Three particles on a line with contact forces, of masses 9, 3 and 1

In the 1D continuum (ħ = 1), three particles with masses 9, 3 and 1 have
H = p₁²/18 + p₂²/6 + p₃²/2 − 2δ(x₁₂) − δ(x₁₃) − 2δ(x₂₃).
E is the bottom of the spectrum at zero total momentum. Here xᵢⱼ = xᵢ − xⱼ.

Final and intermediate bounds are rounded outwards (lower ones down, upper ones up). Percentage gaps come from the printed bounds.

1. Pairs. If the momentum k is conjugate to a separation x, the lowest level of ak² − gδ(x) is −g²/(4a). A sum of such terms is at least the sum of their minima, and repulsions can be dropped. If each particle splits its kinetic energy equally among its pairs, they get a = 1/9, 5/18, 1/3, and E ≥ −(4/(1/9) + 1/(5/18) + 4/(1/3))/4 = −12.9.

2. Better shares. Each of these momenta is conjugate to its pair's separation, and is squared using p₁ + p₂ + p₃ = 0:
k₁₂ = 0.4p₁ − 0.6p₂, k₁₂² = 0.4p₁² + 0.6p₂² − 0.24p₃²
k₁₃ = p₁/8 − 7p₃/8, k₁₃² = p₁²/8 − 7p₂²/64 + 7p₃²/8
k₂₃ = 0.15p₂ − 0.85p₃, k₂₃² = −0.1275p₁² + 0.15p₂² + 0.85p₃²
The kinetic energy is at least 0.209k₁₂² + 0.212k₁₃² + 0.429k₂₃², term by term:
p₁²: 0.4·0.209 + (1/8)·0.212 − 0.1275·0.429 ≤ 1/18
p₂²: 0.6·0.209 − (7/64)·0.212 + 0.15·0.429 ≤ 1/6
p₃²: −0.24·0.209 + (7/8)·0.212 + 0.85·0.429 ≤ 1/2
So E ≥ −(4/0.209 + 1/0.212 + 4/0.429)/4 ≥ −8.295.

3. Local energy. The kinks of ψ = exp(−0.3(15|x₁₂| + 3|x₁₃| + 5|x₂₃|)) cancel every δ. With the particles in a given order, ψ decays along each gap at a rate that sums the coefficients across it. Let Q = Σ (change of rate at a particle)²/(its mass). With rates in units of 0.3, Hψ/ψ = −0.045Q. Up to symmetry the orders are
123: rates 18, 8; Q = 18²/9 + 10²/3 + 8² = 400/3
132: rates 18, 20; Q = 18²/9 + 2² + 20²/3 = 520/3
213: rates 20, 8; Q = 20²/3 + 12²/9 + 8² = 640/3
By Barta's inequality the worst order, 213, gives E ≥ −0.045·(640/3) = −9.6.

4. The same ψ as a trial state. An order's weight is its relative multiplicity (1 unless marked) over the product of its rates:
Σ weights = 1/144 + 1/360 + 1/160 = 23/1440 ≤ 0.015973,
Σ weights·Q = (400/3)/144 + (520/3)/360 + (640/3)/160 = 74/27 ≥ 2.7407,
so E ≤ −0.045·2.7407/0.015973 ≤ −7.721.

Result: −8.295 ≤ E ≤ −7.721. Relative to the trial state's total binding, 7.721, the gaps are 67.1% (equal shares), 7.4% (tuned shares) and 24.3% (local energy). Orders equivalent to 213 hold 39.1% of ψ², and those equivalent to 123, with the largest weight, hold 43.5%.

The same argument bounds each pair of fragments. Their largest Q add up to one of these values, each shown for one split:
23 and 1: 5²/3 + 5² = 100/3
13 and 2: 3²/9 + 3² = 10
12 and 3: 15²/9 + 15²/3 = 100
So the break-up threshold is at least −0.045·100 = −4.5, and the cluster is bound by at least 3.221.

Second case. Three particles with masses 9, 1 and 3 have
H = p₁²/18 + p₂²/2 + p₃²/6 − δ(x₁₂) − 2δ(x₁₃) − 2δ(x₂₃).

1. Pairs. If each particle splits its kinetic energy equally among its pairs, they get a = 5/18, 1/9, 1/3, and E ≥ −(1/(5/18) + 4/(1/9) + 4/(1/3))/4 = −12.9.

2. Better shares. Each of these momenta is conjugate to its pair's separation, and is squared using p₁ + p₂ + p₃ = 0:
k₁₂ = p₁/8 − 7p₂/8, k₁₂² = p₁²/8 + 7p₂²/8 − 7p₃²/64
k₁₃ = 0.4p₁ − 0.6p₃, k₁₃² = 0.4p₁² − 0.24p₂² + 0.6p₃²
k₂₃ = 0.85p₂ − 0.15p₃, k₂₃² = −0.1275p₁² + 0.85p₂² + 0.15p₃²
The kinetic energy is at least 0.212k₁₂² + 0.209k₁₃² + 0.429k₂₃², term by term:
p₁²: (1/8)·0.212 + 0.4·0.209 − 0.1275·0.429 ≤ 1/18
p₂²: (7/8)·0.212 − 0.24·0.209 + 0.85·0.429 ≤ 1/2
p₃²: −(7/64)·0.212 + 0.6·0.209 + 0.15·0.429 ≤ 1/6
So E ≥ −(1/0.212 + 4/0.209 + 4/0.429)/4 ≥ −8.295.

3. Local energy. The kinks of ψ = exp(−0.3(3|x₁₂| + 15|x₁₃| + 5|x₂₃|)) cancel every δ. With rates in units of 0.3, Hψ/ψ = −0.045Q. Up to symmetry the orders are
123: rates 18, 20; Q = 18²/9 + 2² + 20²/3 = 520/3
132: rates 18, 8; Q = 18²/9 + 10²/3 + 8² = 400/3
213: rates 8, 20; Q = 8² + 12²/9 + 20²/3 = 640/3
By Barta's inequality the worst order, 213, gives E ≥ −0.045·(640/3) = −9.6.

4. The same ψ as a trial state.
Σ weights = 1/360 + 1/144 + 1/160 = 23/1440 ≤ 0.015973,
Σ weights·Q = (520/3)/360 + (400/3)/144 + (640/3)/160 = 74/27 ≥ 2.7407,
so E ≤ −0.045·2.7407/0.015973 ≤ −7.721.

Result: −8.295 ≤ E ≤ −7.721. Relative to the trial state's total binding, 7.721, the gaps are 67.1% (equal shares), 7.4% (tuned shares) and 24.3% (local energy). Orders equivalent to 213 hold 39.1% of ψ², and those equivalent to 132, with the largest weight, hold 43.5%.

The same argument bounds each pair of fragments. Their largest Q add up to one of these values, each shown for one split:
23 and 1: 5² + 5²/3 = 100/3
13 and 2: 15²/9 + 15²/3 = 100
12 and 3: 3²/9 + 3² = 10
So the break-up threshold is at least −0.045·100 = −4.5, and the cluster is bound by at least 3.221.